Weighted Anderson clusters for the spin-(½, ½, 1, ½, ½) Heisenberg kagome strip

Each cell n ∈ ℤ has spins aₙ, bₙ, cₙ, dₙ and fₙ of lengths ½, ½, 1, ½ and ½ (ħ = 1), and

H = Σₙ [aₙ·cₙ + bₙ·cₙ + cₙ·dₙ + cₙ·fₙ + 1.5 (aₙ·dₙ + bₙ·fₙ) + 0.75 (dₙ·aₙ₊₁ + fₙ·bₙ₊₁)].

Bound the ground-state energy per cell, e, by sharing each coupling among its copies in a finite cluster, equally and then optimally.

Gaps come from the printed, rounded bounds.

If the translates of K add up to H, then e is at least K's lowest level. All bounds are verified and rounded outwards. On the consecutive sites a₁, b₁, c₁, d₁, f₁, a₂, b₂ (written a₁…b₂), equal shares give

K = a₁·c₁ + b₁·c₁ + c₁·d₁ + c₁·f₁ + (3/2) (a₁·d₁ + b₁·f₁) + (3/4) (d₁·a₂ + f₁·b₂).

The sectors of K begin at −3.3482 for total spin 0 (9 multiplets), −3.124 for 1 (19), −2.409 for 2 (15), 0.008 for 3 (6) and 3.125 for 4 (1). So e ≥ −3.349.

On a₁…c₂, equal shares give

K = (1/2) (a₁·c₁ + a₂·c₂ + b₁·c₁ + b₂·c₂) + c₁·d₁ + c₁·f₁ + (3/2) (a₁·d₁ + b₁·f₁) + (3/4) (d₁·a₂ + f₁·b₂).

The lowest sectors of K begin at −3.546 for total spin 0 (19 multiplets), −3.6651 for 1 (43), −3.228 for 2 (40) and −2.333 for 3 (22). So e ≥ −3.666.

The lowest multiplet has ⟨a₁·c₁⟩ = 0.41 and ⟨a₂·c₂⟩ = −0.94; ⟨b₁·c₁⟩ = 0.41 and ⟨b₂·c₂⟩ = −0.94. To first order, moving part of a positive coupling to a copy with a higher mean raises the level. Optimizing and rounding gives

K = 0.9 a₁·c₁ + 0.1 a₂·c₂ + 0.9 b₁·c₁ + 0.1 b₂·c₂ + c₁·d₁ + c₁·f₁ + 1.5 a₁·d₁ + 1.5 b₁·f₁ + 0.75 d₁·a₂ + 0.75 f₁·b₂.

The lowest sectors of K begin at −3.180 for total spin 0, −3.193 for 1, −2.956 for 2 and −2.381 for 3. So e ≥ −3.193. This cluster's −3.184 in the table below uses the shares before rounding.

Matrix-product states of bond dimension χ give e ≤ −2.618 (χ = 2), −2.903 (χ = 4), −2.964 (χ = 8), −2.989 (χ = 16) and −2.993 (χ = 32 to 48). For 11 of the 24 clusters tried, picked by their results, the table has the lower bound with equal shares, that level's total spin, and the bound with optimized shares. A gap is the distance to −2.993 as a fraction of |e| ≈ 2.993.

cluster | spins | states | equal shares | total spin | gap | optimized | gap | time
a₁…b₂ | 7 | 192 | −3.349 | 0 | 12% | −3.349 | 12% | 0.02 s
d₁…a₃ | 8 | 384 | −3.207 | ½ | 7.2% | −3.207 | 7.2% | 0.02 s
f₁…b₃ | 8 | 384 | −3.207 | ½ | 7.2% | −3.207 | 7.2% | 0.02 s
a₁…c₂ | 8 | 576 | −3.666 | 1 | 22% | −3.184 | 6.4% | 0.06 s
b₁…d₂ | 8 | 576 | −3.721 | 0 | 24% | −3.308 | 11% | 0.04 s
c₁…f₂ | 8 | 576 | −3.666 | 1 | 22% | −3.184 | 6.4% | 0.05 s
d₁…b₃ | 9 | 768 | −3.099 | 1 | 3.5% | −3.099 | 3.5% | 0.02 s
c₁…b₃ | 10 | 2304 | −3.931 | 0 | 31% | −3.099 | 3.5% | 0.2 s
a₁…a₃ | 11 | 4608 | −3.162 | ½ | 5.6% | −3.075 | 2.7% | 0.3 s
a₁…b₃ | 12 | 9216 | −3.141 | 0 | 4.9% | −3.040 | 1.6% | 0.6 s
d₁…a₄ | 13 | 18432 | −3.113 | ½ | 4.0% | −3.040 | 1.6% | 2 s

So −3.040 ≤ e ≤ −2.993. The lower bound comes from the row d₁…a₄, whose shares are listed below. The cluster b₁…d₂, which cuts a₁·c₁, a₁·d₁, f₀·b₁ on the left and c₂·f₂, b₂·f₂, d₂·a₃ on the right, leaves an optimized gap of 0.315, which is 1.6 times the 0.191 of a₁…c₂, which cuts d₀·a₁, f₀·b₁ on the left and c₂·d₂, c₂·f₂, a₂·d₂, b₂·f₂ on the right. On c₁…b₃ optimizing gains 0.832. With the rest kept equal, reweighting cₙ·dₙ and cₙ·fₙ alone recovers over 99.9% of the unrounded gain; dₙ·aₙ₊₁ and fₙ·bₙ₊₁ alone, 32% (separate gains need not add up).

On d₁…a₄, the rounded shares below, listed from left to right, prove e ≥ −3.040. At the optimum, some state of the lowest level gives all copies of a term one mean. The means are uncertified.

term | copies' means at equal shares | new shares | common mean at the optimum | trial state
aₙ·cₙ | −0.51, −0.57 | 0.63, 0.37 | −0.544 | −0.586
bₙ·cₙ | −0.36, −0.54 | 0.63, 0.37 | −0.543 | −0.586
cₙ·dₙ | −0.73, −0.27 | 0.72, 0.28 | −0.569 | −0.586
cₙ·fₙ | −0.61, −0.84 | 0.75, 0.25 | −0.581 | −0.586
aₙ·dₙ | −0.01, −0.21 | 0.99, 0.51 | −0.064 | −0.010
bₙ·fₙ | −0.09, 0.03 | 1.01, 0.49 | −0.057 | −0.010
dₙ·aₙ₊₁ | −0.51, −0.26, −0.55 | 0.19, 0.53, 0.03 | −0.413 | −0.414
fₙ·bₙ₊₁ | −0.60, −0.39 | 0.19, 0.56 | −0.414 | −0.414

With coupling J on dₙ·aₙ₊₁ and fₙ·bₙ₊₁, the cluster a₁…c₂ has these rounded best shares. The upper bounds use χ ≤ 16.

J | equal-share bound | shares of aₙ·cₙ | bₙ·cₙ | e ≥ | e ≤
0.375 | −3.562 | 1, 0 | 1, 0 | −2.914 | −2.793
1.125 | −3.836 | 0.8, 0.2 | 0.8, 0.2 | −3.569 | −3.331
1.5 | −4.068 | 0.75, 0.25 | 0.75, 0.25 | −3.971 | −3.713
2.25 | −4.871 | 0.638, 0.362 | 0.638, 0.362 | −4.851 | −4.561